Completing the square for a well with an algebraic tail on the line

(a) A particle on the line has H = −d²/dx² + V with V = −8/(1 + x²)² + 1/(1 + x²)³ (ħ²/2m = 1). E₀ is its lowest energy. Bound E₀ from below by factorizing H, and from above by a trial state.
(b) As in (a), with V = −8/(1 + x²)² + 4/(1 + x²)³.

Bounds are rounded outwards (lower ones down, upper ones up). Gaps, and the percentages by which bounds miss, come from the rounded numbers as printed.

(a) The ground state has no node, so work among even states. Put y = 1/(1 + x²) ∈ (0, 1], so that y′ = −2xy², x² = 1/y − 1 and V = y³ − 8y².

For real W(x), integrating ‖ψ′ + Wψ‖² by parts gives H = A†A + U, with A = d/dx + W and U = V + W′ − W². As A†A ≥ 0, E₀ ≥ inf U, and a number lies under U if the difference can be written with no negative term.

With W = axy, U = −(a² + a)y + (a² + 2a − 8)y² + y³, and inf U is largest near a = 2.65. For W = 8xy/3,
  W′ = 16y²/3 − 8y/3 and W² = 64y/9 − 64y²/9
  U = −88y/9 + 40y²/9 + y³
  U + 9/2 = 9/2 − 88y/9 + 40y²/9 + y³ = (y − 5/6)²(431/88 + y) + (961/792)(y − 59/62)² ≥ 0
so E₀ ≥ −9/2 = −4.5.

With W = x(ay + by²), U = −(a² + a)y + (a² − 2ab + 2a − 3b − 8)y² + (2ab − b² + 4b + 1)y³ + b²y⁴, and inf U is largest near a = 3.67 and b = −0.988. For W = x(92y/25 − y²),
  W′ = −92y/25 + 259y²/25 − 4y³ and W² = 8464y/625 − 13064y²/625 + 209y³/25 − y⁴
  U = −10764y/625 + 14539y²/625 − 284y³/25 + y⁴
  U + 108/25 = (1 − y)[(y − 2/3)²(385691/52500 − y) + (29403/17500)(y − 706/891)²] ≥ 0
so E₀ ≥ −108/25 = −4.32.

Upper bound. The mean energy of any trial state is at least E₀. The state ψ = y^a has ⟨yⁿ⁺¹⟩/⟨yⁿ⟩ = (4a + 2n − 1)/(2(2a + n)), and kinetic energy a(4a − 1)/(2(2a + 1)). So ⟨H⟩ = a(4a − 1)/(2(2a + 1)) − (4a + 1)(4a − 1)/(a(2a + 1)) + (4a + 1)(4a − 1)(4a + 3)/(32a(a + 1)(2a + 1)), which has a minimum near a = 1.61, and a = 3/2 gives E₀ ≤ 15/16 − 35/6 + 21/32 = −407/96 < −4.239.

A more flexible state does better. Take ψ = (1 − 2y/5)φ with φ = y², so that ψ′/φ = x(12y²/5 − 4y). Averaging over the normalized φ², ⟨yⁿ⁺¹⟩/⟨yⁿ⟩ = (2n + 7)/(2(n + 4)), so ⟨y⟩ = 7/8, ⟨y²⟩ = 63/80, ⟨y³⟩ = 231/320, ⟨y⁴⟩ = 429/640 and ⟨y⁵⟩ = 1287/2048. Then
  norm = ⟨1 − 4y/5 + 4y²/25⟩ = 1 − 7/10 + 63/500 = 213/500
  kinetic = ⟨16y − 176y²/5 + 624y³/25 − 144y⁴/25⟩ = 14 − 693/25 + 9009/500 − 3861/1000 = 437/1000
  potential = ⟨−8y² + 37y³/5 − 52y⁴/25 + 4y⁵/25⟩ = −63/10 + 8547/1600 − 5577/4000 + 1287/12800 = −144117/64000
and E₀ ≤ (437/1000 − 144117/64000)/(213/500) < −4.260.

So −4.320 ≤ E₀ ≤ −4.260, a gap of 2.2% of the zero-point energy (2.74). Numerically (uncertified) E₀ ≈ −4.2633. On the same scale the lower bounds −4.500 and −4.320 miss it by 8.6% and 2.1%, and the upper bounds −4.239 and −4.260 by 0.89% and 0.12%. In the numerical state, and for the last W, ⟨A†A⟩ makes up 11% of E₀ + 108/25 and ⟨U + 108/25⟩ the other 89%.

(b) Put y = 1/(1 + x²) ∈ (0, 1], so that y′ = −2xy², x² = 1/y − 1 and V = 4y³ − 8y².

With W = axy, U = −(a² + a)y + (a² + 2a − 8)y² + 4y³, and inf U is largest near a = 1.59. For W = 3xy/2,
  W′ = 3y² − 3y/2 and W² = 9y/4 − 9y²/4
  U = −15y/4 − 11y²/4 + 4y³
  U + 11/4 = 11/4 − 15y/4 − 11y²/4 + 4y³ = (y − 5/6)²(47/12 + 4y) + 13/432 ≥ 0
so E₀ ≥ −11/4 = −2.75.

With W = x(ay + by²), U = −(a² + a)y + (a² − 2ab + 2a − 3b − 8)y² + (2ab − b² + 4b + 4)y³ + b²y⁴, and inf U is largest near a = 2.83 and b = −1.26. For W = x(23y/8 − 21y²/16),
  W′ = −23y/8 + 155y²/16 − 21y³/4 and W² = 529y/64 − 253y²/16 + 2373y³/256 − 441y⁴/256
  U = −713y/64 + 35y²/2 − 2693y³/256 + 441y⁴/256
  U + 39/16 = (1 − y)[(y − 2/3)²(171/64 − 441y/256) + (245/64)(y − 4/7)²] ≥ 0
so E₀ ≥ −39/16 > −2.438.

Upper bound. The state ψ = y^a has ⟨yⁿ⁺¹⟩/⟨yⁿ⟩ = (4a + 2n − 1)/(2(2a + n)), and kinetic energy a(4a − 1)/(2(2a + 1)). So ⟨H⟩ = a(4a − 1)/(2(2a + 1)) − (4a + 1)(4a − 1)/(a(2a + 1)) + (4a + 1)(4a − 1)(4a + 3)/(8a(a + 1)(2a + 1)), which has a minimum near a = 1.17, and a = 5/4 gives E₀ ≤ 5/7 − 192/35 + 256/105 = −7/3 < −2.333.

A more flexible state does better. Take ψ = (1 − 5y/12)φ with φ = y^(3/2), so that ψ′/φ = x(25y²/12 − 3y). Averaging over the normalized φ², ⟨yⁿ⁺¹⟩/⟨yⁿ⟩ = (2n + 5)/(2(n + 3)), so ⟨y⟩ = 5/6, ⟨y²⟩ = 35/48, ⟨y³⟩ = 21/32, ⟨y⁴⟩ = 77/128 and ⟨y⁵⟩ = 143/256. Then
  norm = ⟨1 − 5y/6 + 25y²/144⟩ = 1 − 25/36 + 875/6912 = 2987/6912
  kinetic = ⟨9y − 43y²/2 + 2425y³/144 − 625y⁴/144⟩ = 15/2 − 1505/96 + 16975/1536 − 48125/18432 = 4855/18432
  potential = ⟨−8y² + 32y³/3 − 85y⁴/18 + 25y⁵/36⟩ = −35/6 + 7 − 6545/2304 + 3575/9216 = −1317/1024
and E₀ ≤ (4855/18432 − 1317/1024)/(2987/6912) < −2.366.

So −2.438 ≤ E₀ ≤ −2.366, a gap of 4.4% of the zero-point energy (1.63). Numerically (uncertified) E₀ ≈ −2.3735. On the same scale the lower bounds −2.750 and −2.438 miss it by 23% and 4.0%, and the upper bounds −2.333 and −2.366 by 2.5% and 0.46%. In the numerical state, and for the last W, ⟨A†A⟩ makes up 12% of E₀ + 39/16 and ⟨U + 39/16⟩ the other 88%.